First hole band in a continuum model of twisted bilayer WSe₂ at 3.7°

Take a moiré period of 5.1 nm and a mass of 0.43 mₑ, rounded so that a wave p = (h, j), in reciprocal vectors 60° apart, costs 179|p|² = 179(h² + hj + j²) meV. Summing over g = (1, 0), (−1, 1), (0, −1), and with illustrative couplings, one valley's holes see −42 Σ cos(g·r + 108°) in layer 1 and −42 Σ cos(g·r − 108°) in layer 2. Tunnelling out of layer 2 multiplies by −9 Σ exp(iq·r), over q = (−1/3, −1/3), (2/3, −1/3), (−1/3, 2/3). Bloch vector k has p = k + G + K in layer 1 and k + G − K in layer 2, with K = (1/3, 1/3). G is any reciprocal vector. With bands E₁(k) ≤ E₂(k) ≤ …, bound the first one's width W and the gap Δ = min E₂ − max E₁, and test whether the band is topological.

Bounds not marked as approximate are rounded outwards (lower ones down, upper ones up), scaled squared distances up and margins down. Percentages and bounds on W and Δ come from the printed numbers.

The potential is at least −123.3 and the tunnelling at most 27 in norm, so H ≥ 179|p|² − 150.3. Using that on the waves beyond a cutoff, in the Schur complement, gives a lower matrix to set against Ritz's. At Γ and ±K, combine each wave with its turns by 120°, which takes (1, 0) to (−1, 1), and by 240°, weighted by 1, ωᵐ and ω²ᵐ, with ω = exp(2πi/3). H conserves this rotation index m, and the waves with |p|² ≤ 1/3 give these small matrices:

k | m | layer: diagonal entry | size of coupling | lowest level ≤ | with more waves
Γ | 0 | 1: 179/3 − 42 cos 108° ≈ 72.65; 2: 179/3 − 42 cos 108° ≈ 72.65 | 18 | 54.7 | [51.9, 52.0]
Γ | 1 | 1: 179/3 − 42 cos 228° ≈ 87.77; 2: 179/3 − 42 cos 228° ≈ 87.77 | 9 | 78.8 | [67.9, 68.0]
Γ | 2 | 1: 179/3 − 42 cos 348° ≈ 18.58; 2: 179/3 − 42 cos 348° ≈ 18.58 | 9 | 9.6 | [2.2, 2.3]
K | 0 | 1: 179/3 − 42 cos 108° ≈ 72.65; 2: 0 | 9√3 | −3.2 | [−19.0, −18.9]
K | 1 | 1: 179/3 − 42 cos 348° ≈ 18.58 | – | 18.6 | [7.4, 7.5]
K | 2 | 1: 179/3 − 42 cos 228° ≈ 87.77 | – | 87.8 | [77.6, 77.7]

Inversion with the layers swapped gives −K the levels of K, with the same m. In the whole zone |k| ≤ 1/√3, and one lower matrix serves for all levels below 15 if the omitted waves lie higher:

waves | omitted waves at least | upper − lower for E₁ and E₂ at the corners
24 | 179(√(13/3) − 1/√3)² − 150.3 ≈ 255 | up to about 1.7
42 | 179(√(19/3) − 1/√3)² − 150.3 ≈ 523 | up to about 0.044
72 | 179(√(31/3) − 1/√3)² − 150.3 ≈ 1095 | up to about 0.00016

The symmetry k → −k, the rotations and a mirror with complex conjugation leave 1/12 of the zone, a triangle with corners Γ = (0, 0), M = (1/2, 0) and K = (1/3, 1/3). Cut it into cells, and let μ ≤ E₁ be the lower matrix's least eigenvalue. For any point c, μ − 179|k − c|² is concave in k, so its least value at the corners bounds the whole cell. With rounded entries, four triangles give E₁ ≥ −19.5:

corners | μ there | c | 179 × squared distance to c | least difference
Γ, M, (1/6, 1/6) | 2.2, −11.8, −9.0 | (0.33, 0) | 19.5, 5.2, 4.9 | −17.3
(1/6, 1/6), (1/3, 1/12), K | −9.0, −11.7, −19.0 | (0.31, 0.3) | 10.3, 7.6, 0.5 | −19.5
(1/3, 1/12), (5/12, 1/6), K | −11.7, −16.4, −19.0 | (0.33, 0.29) | 7.6, 2.2, 0.4 | −19.4
(1/3, 1/12), M, (5/12, 1/6) | −11.7, −11.8, −16.4 | (5/12, 1/6) | 3.8, 3.8, 0 | −16.4

From above, freeze each cell's lowest state at its centre. Its energy is convex in k, so the corners prove E₁ ≤ 7.3:

corners | frozen state's energy there
Γ, (1/4, 0), (1/12, 1/12) | 7.3, −1.7, −0.2
(1/12, 1/12), (1/4, 0), (1/6, 1/6) | 0.6, −3.5, −7.2
(1/6, 1/6), M, K | −6.9, −7.3, −17.2
(1/4, 0), M, (1/6, 1/6) | −3.4, −8.6, −6.4

E₂ is bounded from below like E₁, after adding to the lower matrix a large multiple of the projector on the centre's lowest state, which has rank one. Conversely, E₁ ≤ −18.9982 at K, E₁ ≥ 2.2605 at Γ and E₂ ≤ −3.0308 at M, so Δ ≤ −5.2913 and W ≥ 21.2587. The slack is the distance to that, as a share of it. Now bisect the worst cell repeatedly, each half keeping its parent's bound if that is better. Here the corner values and distances aren't rounded.

triangles, at most | min E₁ ≥ | max E₁ ≤ | min E₂ ≥ | W ≤ | slack | time
4 | −19.4 | 7.3 | −5.6 | 26.7 | 26% | 0.2 s
16 | −19.0021 | 2.2620 | −3.0860 | 21.2641 | 0.025% | 0.7 s
64 | −19.0021 | 2.2620 | −3.0310 | 21.2641 | 0.025% | 1.6 s

So 21.2587 ≤ W ≤ 21.2641 and −5.2930 ≤ Δ ≤ −5.2913 meV. The bands overlap in energy, so these bounds don't show that band 1 is separate, or decide its Chern number.

As the tunnelling varies from its 9 meV, these are the lowest state's m and the least margin by which it lies below the next:

tunnelling | Γ | K | −K
2 | 2, by 2.4 | 0, by 25 | 0, by 25
5 | 2, by 6.0 | 0, by 25 | 0, by 25
12 | 2, by 14 | 0, by 27 | 0, by 27
30 | 2, by 23 | 0, by 38 | 0, by 38